Onsager's bound for 48 fermions with six internal states around a charge 48

In atomic units and in the continuum, 48 fermions of unit mass, each with six internal states, around a fixed charge 48 have H = Σ (pᵢ²/2 − 48/rᵢ) + Σ 1/rᵢⱼ, with 1128 pairs. Bound the lowest energy E.

Final and intermediate bounds are rounded outwards (lower ones down, upper ones up), with their coefficients rounded in the safe direction. Gaps and percentages come from the printed numbers.

1. Bare shells. The repulsion is positive and can be dropped. The levels −1152/n², with 6n² places each, fill as 6, 24, 18, so E ≥ −1152·(6 + 24/4 + 18/9) ≥ −16130.

2. Screened shells. Let v = δ/(e^(δr) − 1). Lowering the centrifugal 1/r² to v² + δv makes −48v solvable (Eckart), with levels −(48/n − nδ/2)²/2 for all ℓ < n. Once n²δ ≥ 96 a level counts as 0, which is higher. Their filled sum is at least
S = −3(48 − δ/2)² − 12(24 − δ)² = −13824 + 720δ − 51δ²/4, if δ ≥ 32/3, which unbinds n = 3 and leaves 18 of the 48 at zero energy.
A cloud with potential Q(1/r − v) turns p²/2 − 48/r into Q/48 of the screened operator plus 1 − Q/48 of the bare one, and each is filled separately.

3. One kernel for everything. The kernel w = 1/r − v has a positive Fourier transform (Mathieu's inequality), and w(0) = δ/2. So the w-energy of 48 unit charges and a central −Q, self-energies included, isn't negative: Σ 1/rᵢⱼ ≥ QΣ w(rᵢ) − (48 + Q²)δ/4. Here and below, the rows show the best Q from a scan of integers, and a few others.
Q = 24: E ≥ (1/2)S − (1/2)·16130 − (48/4 + 576/4)δ ≥ −14980 + 204δ − 6.375δ², at least −13350 for δ = 16.
Q = 30: E ≥ (5/8)S − (3/8)·16130 − (48/4 + 900/4)δ ≥ −14690 + 213δ − 7.969δ², at least −13270 for δ = 13.
Q = 48: E ≥ S − (48/4 + 2304/4)δ ≥ −13830 + 132δ − 12.75δ², at least −13930 for δ = 11.

4. Onsager's inequality. The kernel (1 − e^(−μr))/r < 1/r is positive definite, and completing its square about a potential u(r)/r with u(0) = 0 gives Σ 1/rᵢⱼ ≥ Σ u(rᵢ)/rᵢ − ½∫(u′² + u″²/μ²)dr − 24μ. For u = Q(1 − rv) the integral term is Q²(δ + δ³/(5μ²))(15 − π²)/36, and (15 − π²)/36 < 1/7. The best μ/δ is near (Q²/420)^(1/3).
Q = 24, μ = 1.1δ: E ≥ (1/2)S − (1/2)·16130 − (576/7 + 576/(35·1.1²) + 48·1.1/2)δ ≥ −14980 + 237.7δ − 6.375δ², at least −12770 for δ = 19.
Q = 36, μ = 1.5δ: E ≥ (3/4)S − (1/4)·16130 − (1296/7 + 1296/(35·1.5²) + 48·1.5/2)δ ≥ −14410 + 302.4δ − 9.563δ², at least −12020 for δ = 16.
Q = 48, μ = 1.8δ: E ≥ S − (2304/7 + 2304/(35·1.8²) + 48·1.8/2)δ ≥ −13830 + 327.3δ − 12.75δ², at least −11730 for δ = 13.

5. A trial state. For this bound, take the filling 1s⁶ 2p¹⁸ 2s⁶ 3d¹⁸, which needn't be the atom's own. Average over determinants and drop exchange. By Newton's theorem each pair repels by at most ⟨1/r⟩ of its later member, so each subshell sees a point charge Z* and can be hydrogenic. Within a nodeless one there is a further factor 1 − C(4n, 2n)/16ⁿ, at most 5/8 for 1s, 0.73 for 2p and 0.78 for 3d. Some combination of hydrogenic 1s and 2s is orthogonal to the 1s already chosen, and serves as 2s with energy at most −Z*²/8.
1s⁶: Z* = 48 − 2.5·5/8 = 46.4375, energy −6·46.4375²/2 ≤ −6469
2p¹⁸: Z* = 48 − 6 − 8.5·0.73 = 35.795, energy −18·35.795²/8 ≤ −2882
2s⁶: Z* = 48 − 24 − 2.5 = 21.5, energy −6·21.5²/8 ≤ −346
3d¹⁸: Z* = 48 − 30 − 8.5·0.78 = 11.37, energy −18·11.37²/18 ≤ −129
The sum is −9826, and rounding up, E ≤ −9820.

Result: −11730 ≤ E ≤ −9820. Relative to the trial state's total binding, 9820, the gaps are 64.3% (no repulsion), 35.1% (Onsager, one kernel) and 19.5% (Onsager). Screening with Q = 48 closes 69.7% of the first gap.

Uncertified slack: at Q = 48 and δ = 13 the true one-particle levels are 1s⁶ −861, 2s⁶ −61, 2p¹⁸ −48, with 18 left near zero. They sum to about −6396, against S ≈ −6619, so step 2 loses 223. A numerical mean field with exchange gives −10290, which is 470 below the trial bound. That leaves 1217 of the gap 1910 to Onsager's step and that estimate's own error.

Second case. 48 fermions of unit mass, each with six internal states, around a fixed charge 52 have H = Σ (pᵢ²/2 − 52/rᵢ) + Σ 1/rᵢⱼ, with 1128 pairs.

1. Bare shells. The levels −1352/n², with 6n² places each, fill as 6, 24, 18, so E ≥ −1352·(6 + 24/4 + 18/9) ≥ −18930.

2. Screened shells. Their filled sum is at least
S = −3(52 − δ/2)² − 12(26 − δ)² = −16224 + 780δ − 51δ²/4, if δ ≥ 104/9, which unbinds n = 3 and leaves 18 of the 48 at zero energy.

3. One kernel for everything.
Q = 24: E ≥ (6/13)S − (7/13)·18930 − (48/4 + 576/4)δ ≥ −17690 + 204δ − 5.885δ², at least −15930 for δ = 17.
Q = 30: E ≥ (15/26)S − (11/26)·18930 − (48/4 + 900/4)δ ≥ −17370 + 213δ − 7.356δ², at least −15830 for δ = 14.
Q = 48: E ≥ (12/13)S − (1/13)·18930 − (48/4 + 2304/4)δ ≥ −16440 + 132δ − 11.77δ², at least −16560 for δ = 12.

4. Onsager's inequality. The kernel (1 − e^(−μr))/r < 1/r is positive definite, and completing its square about a potential u(r)/r with u(0) = 0 gives Σ 1/rᵢⱼ ≥ Σ u(rᵢ)/rᵢ − ½∫(u′² + u″²/μ²)dr − 24μ. The best μ/δ is near (Q²/420)^(1/3).
Q = 24, μ = 1.1δ: E ≥ (6/13)S − (7/13)·18930 − (576/7 + 576/(35·1.1²) + 48·1.1/2)δ ≥ −17690 + 237.7δ − 5.885δ², at least −15290 for δ = 20.
Q = 36, μ = 1.5δ: E ≥ (9/13)S − (4/13)·18930 − (1296/7 + 1296/(35·1.5²) + 48·1.5/2)δ ≥ −17060 + 302.4δ − 8.827δ², at least −14480 for δ = 17.
Q = 48, μ = 1.8δ: E ≥ (12/13)S − (1/13)·18930 − (2304/7 + 2304/(35·1.8²) + 48·1.8/2)δ ≥ −16440 + 327.3δ − 11.77δ², at least −14170 for δ = 14.
Q = 52, μ = 1.9δ: E ≥ S − (2704/7 + 2704/(35·1.9²) + 48·1.9/2)δ ≥ −16230 + 326.7δ − 12.75δ², at least −14140 for δ = 13.

5. A trial state.
1s⁶: Z* = 52 − 2.5·5/8 = 50.4375, energy −6·50.4375²/2 ≤ −7631
2p¹⁸: Z* = 52 − 6 − 8.5·0.73 = 39.795, energy −18·39.795²/8 ≤ −3563
2s⁶: Z* = 52 − 24 − 2.5 = 25.5, energy −6·25.5²/8 ≤ −487
3d¹⁸: Z* = 52 − 30 − 8.5·0.78 = 15.37, energy −18·15.37²/18 ≤ −236
The sum is −11917, and rounding up, E ≤ −11910.

Result: −14140 ≤ E ≤ −11910. Relative to the trial state's total binding, 11910, the gaps are 58.9% (no repulsion), 32.9% (Onsager, one kernel) and 18.7% (Onsager). Screening with Q = 52 closes 68.2% of the first gap.

Uncertified slack: at Q = 52 and δ = 13 the true one-particle levels are 1s⁶ −1035, 2s⁶ −85, 2p¹⁸ −72, with 18 left near zero. They sum to about −8016, against S ≈ −8239, so step 2 loses 223. A numerical mean field with exchange gives −12481, which is 571 below the trial bound. That leaves 1436 of the gap 2230 to Onsager's step and that estimate's own error.